Vibrational levels v = 0 to 6 of ²⁰³Tl¹²C

The ⁴Σ⁻ state of ²⁰³Tl¹²C, not rotating and with electron spin ignored, is modelled in cm⁻¹ on the whole line by

H = −2.143 d²/dx² + V, V = 22300y² − 1100y³ + 1200y⁴ − 400y⁵, y = 1 − e⁻ˣ < 1.

Here x = 1.2(r − 2.282) for a bond length r in Å, and the reduced mass 11.33 u gives the kinetic coefficient K = 2.143. V was fitted to CCSD(T)/def2-TZVPP energies from 2.00 to 2.79 Å (rms error 1 cm⁻¹ about its unrounded minimum) and made to keep a single well outside that range; the rounded numbers define H.

Enclose the eigenvalues E₀ < … < E₆. Could a single Morse curve have these 7 levels? All claims are about this model, not about experiment.

Bounds, including derived ones and any figure marked "at least", are rounded outwards (lower ones down, upper ones up). Unless stated otherwise, widths and differences come from the printed numbers.

A lower bound on E₆ from a trial function needs one on E₇ first. The Morse curve M = 22000(y − 0.0004)² − 1 lies under V, since V − M ≈ 0.9965 + 17.6y + 300y² − 1100y³ + 1200y⁴ − 400y⁵ is never negative for y ≤ 1 (Sturm's theorem). Its levels, 434.0889(v + ½) − 2.143(v + ½)² − 1, are lower bounds by the min–max principle: E₀ ≥ 215.5, E₁ ≥ 645.3, E₂ ≥ 1070.8, E₃ ≥ 1492.0, E₄ ≥ 1909.0, E₅ ≥ 2321.6, E₆ ≥ 2730.0 and E₇ ≥ 3134.1.

As trial functions take φ_v = exp(−(101.5 − v)x − 102.2e⁻ˣ) L_v^(203 − 2v)(204.4e⁻ˣ), with L a Laguerre polynomial. They are the eigenfunctions of a Morse curve close to 22383(y − 0.00196)², and their mean energies ε and variances σ² are rational. Kato's inequalities, ε − σ²/(β − ε) ≤ E_v ≤ ε + σ²/(ε − α) for E_(v−1) ≤ α < ε < β ≤ E_(v+1), pass each level's best bound so far to its neighbour. Going down, the first step is 2751.4401 − 116.92/(3134.1 − 2751.4401) for E₆. Going up from E₀ ≤ 218.184, the first step is 651.0742 + 56.317/432.8902 for E₁.

v | ε | σ² | lower | upper
0 | 218.1839 | 25.46 | 218.125 | 218.184
1 | 651.0742 | 56.317 | 650.942 | 651.205
2 | 1079.6993 | 58.887 | 1079.560 | 1079.837
3 | 1504.0538 | 50.362 | 1503.933 | 1504.173
4 | 1924.1322 | 47.064 | 1924.018 | 1924.245
5 | 2339.9293 | 64.418 | 2339.772 | 2340.085
6 | 2751.4401 | 116.92 | 2751.134 | 2751.725

Lehmann's method uses all functions at once: if (H − λ)(H − 3134.1) is negative on a j-dimensional space, at least j levels lie between λ and 3134.1, and as at most 7 lie below that, E_(7−j) > λ. Take exp(−(95.5 + k)x − 102.2e⁻ˣ) for k = 0, …, N − 1, which span φ₀ to φ₆ at N = 7. With Ritz values from above, the widths for some of the levels, in parts per million of the fundamental (432.9 cm⁻¹), are as follows. The first row is the table above, and the others are taken before rounding. Only the first row's time includes optimizing the exponents.

functions | E₀ | E₁ | E₃ | E₄ | E₅ | E₆ | time
one each | 140 | 610 | 550 | 520 | 720 | 1400 | 700 ms
N = 7 | <0.001 | 0.037 | 12 | 60 | 150 | 610 | 8 ms
N = 11 | <0.001 | <0.001 | <0.001 | 0.0013 | 0.017 | 0.095 | 10 ms
N = 15 | <0.001 | <0.001 | <0.001 | <0.001 | <0.001 | <0.001 | 20 ms

For v = 2 and 3, ε is provably below E_v (by up to 0.014), so the mean alone would have been a false upper bound. The best of these enclosures for ²⁰³Tl¹²C, rounded outwards, are:

v | E_v | E_v − 2E_(v−1) + E_(v−2)
0 | [218.12719, 218.12720] | –
1 | [651.06067, 651.06068] | –
2 | [1079.70933, 1079.70934] | [−4.28484, −4.28480]
3 | [1504.06805, 1504.06806] | [−4.28996, −4.28992]
4 | [1924.13188, 1924.13189] | [−4.29491, −4.29487]
5 | [2339.89608, 2339.89609] | [−4.29965, −4.29961]
6 | [2751.35611, 2751.35612] | [−4.30419, −4.30415]

A Morse spectrum has equal second differences, so these levels are not one. Extrapolating it from the lowest three gives 15E₂ − 24E₁ + 10E₀ for v = 6. That lies in [2751.45553, 2751.45602], and is too high by at least 0.099 cm⁻¹.

Gaps and ratios use the printed bounds unless stated. Intermediate decimals and uncertified values are each rounded from full precision.